Boundary terms in a cluster bound for the Hubbard model on the honeycomb lattice with second-neighbour bonds at n = 1/2

Spin-½ electrons move on an infinite two-dimensional lattice with sites A and B in each cell. Each cell's bonds, with the far end's cell offset in brackets, are of two types:
  α (first neighbours): A–B, B–A(1,0), B–A(0,1), with t = 1
  β (second neighbours): A–A(1,0), B–B(1,0), A–A(0,1), B–B(0,1), A–A(1,−1), B–B(1,−1), with t = −0.2
Each site has nine bonds.

  H = −Σ_bonds t T_ij + Σ_sites U d_i,

with T_ij = Σ_σ (c†_iσ c_jσ + h.c.), n_i = n_i↑ + n_i↓ and d_i = n_i↑ n_i↓. Here U = 4. There are n = 1/2 electrons per site, or 1 per cell, and e is the ground-state energy per site.

Take the cluster A01 B01 B10 A11, with sites numbered 1 to 4 in that order. Sites are named by position, so B10 is site B of cell (1,0). Which equalities between the means of equivalent operators raise its lower bound on e most, starting from equal weights?

Bounds are rounded outwards (lower ones down, upper ones up), and a tiny safety margin can shift even round values. Gaps and percentages come from the printed numbers.

Averaging a ground state over the lattice's symmetries keeps its energy and gives equivalent terms equal means. All sites are equivalent. So if a cluster operator h has the same total coefficient, for each type of term, as one cell of H − μ Σ n_i, then 2e − μ = ⟨h⟩, which is at least the lowest level λ of h over all sectors of particle number and Sᶻ. Each bound has its own best μ, and a cluster's means refer to a mixture of the lowest states of h with the right density. The cluster has the bonds α 12 24 34, β 14 23. Equal weights give
  h = −(T_12 + T_24 + T_34) + 0.6(T_14 + T_23) + 2(d_1 + d_2 + d_3 + d_4) − μ[0.5(n_1 + n_2 + n_3 + n_4)],
and e ≥ −1.1584 at μ ≈ −1.02. The largest sector has 36 states. Some of the means that should agree are (uncertified)
  T_12 0.790, T_24 0.540;
  n_1 0.379, n_2 0.621.

Upper bounds come from trial states. Uncorrelated sites, filled at random so as to minimize just the on-site terms, have energy 0. A Hartree–Fock state (local spins up to 0.25, a net spin of 0.25 per site) gives e ≤ −0.7872. Separate strips holding 13/18 of the bonds, in matrix-product states of bond dimension 50, give e ≤ −0.7127. A gap is the distance from a lower bound to −0.7872, relative to the energy 0.7872 gained over the uncorrelated sites.

If operators F and G are equivalent in the lattice, a multiple of F − G may be added to h, and the best one forces ⟨F⟩ = ⟨G⟩. Below, operators are averaged over the permutations generated by (1 3)(2 4). We write S_i for the spin at i and S_ij = ½ c†_i σ c_j + h.c. (σ being the Pauli matrices). For the five types of operator whose means disagree most, among simple ones on up to three orbitals, imposing just the most violated relation gives
  n_2 T_34 − n_1 T_24, with mean 0.265: e ≥ −1.0808;
  T_12 − T_24, with mean 0.250: e ≥ −1.1424;
  n_2 − n_1, with mean 0.242: e ≥ −1.1207;
  n_2 n_4 − n_1 n_2, with mean 0.232: e ≥ −1.0780;
  S_2·S_34 − S_1·S_24, with mean 0.067: e ≥ −1.1498.
Each step below makes such trials and keeps the best, reoptimizing all coefficients. An arrow is a translation, and ~ another symmetry.
step | F | G | their sites | ⟨F⟩, ⟨G⟩ before | both after | lower bound | its rise as a share of the starting gap
1 | n_2 n_4 | n_1 n_2 | B01 A11 ~ A01 B01 | 0.312, 0.080 | 0.164 | −1.0780 | 22%
2 | n_2 | n_1 | B01 ~ A01 | 0.560, 0.440 | 0.500 | −1.0697 | 2.2%
3 | T_12 | T_24 | A01 B01 ~ B01 A11 | 0.717, 0.431 | 0.707 | −1.0607 | 2.4%

At step 2 the largest mismatch, 0.133 between T_24 and T_12, would have gained 0.0019, against 0.0083 for the one kept. Step 1 brings in operators that h did not contain. Rounded to three decimals, the final certificate, at μ = −1.627, adds to h
  0.966(n_2 n_4 − n_1 n_2) + 0.717(n_2 − n_1) + 0.158(T_12 − T_24).
With 0, 1, 2, … electrons the lowest levels are about 0.00, −0.39, −0.495, −0.493, 0.38, 1.99, 3.85, 8.68, 14.51. The proved minimum gives e ≥ [−0.4946 − 1.627]/2 = −1.0608. A separate certificate, not shown, has less rounded coefficients, and its own minimum over all particle numbers gives −1.0607.

Optimizing the weights of H's terms imposes 3 relations and gives −1.0607. Whole families, with P_ij = c†_i↑ c†_i↓ c_j↓ c_j↑ + h.c., X_ij = Σ_σ (c†_iσ c_jσ + h.c.) n_i,−σ, Y_ij = Σ_σ (c†_iσ c_jσ + h.c.)(n_i,−σ − n_j,−σ)² and R_kij = c†_k↑ c†_k↓ (c_i↓ c_j↑ + c_j↓ c_i↑) + h.c., add next to nothing to that. The trials were of n_i n_j, S_i·S_j, P_ij, X_ij, Y_ij, n_i d_j, d_i d_j, n_k T_ij, S_k·S_ij, R_kij, d_k T_ij, n_k S_i·S_j and d_k S_i·S_j, alone and in combination.

The gap 0.2735 of the best bound splits among the terms of H by the difference of their uncertified means:
term | coefficient per site | mean in the bound | in the best trial state | part of the gap
d_i | 4 | 0.0000 | 0.0000 | 0.0000
T_ij on α bonds | −1.5 | 0.7071 | 0.5248 | 0.2735
T_ij on β bonds | 0.6 | 0.0000 | 0.0000 | 0.0000

Result: −1.0607 ≤ e ≤ −0.7872, a gap of 35%. The lower bound comes from the separate certificate for step 3.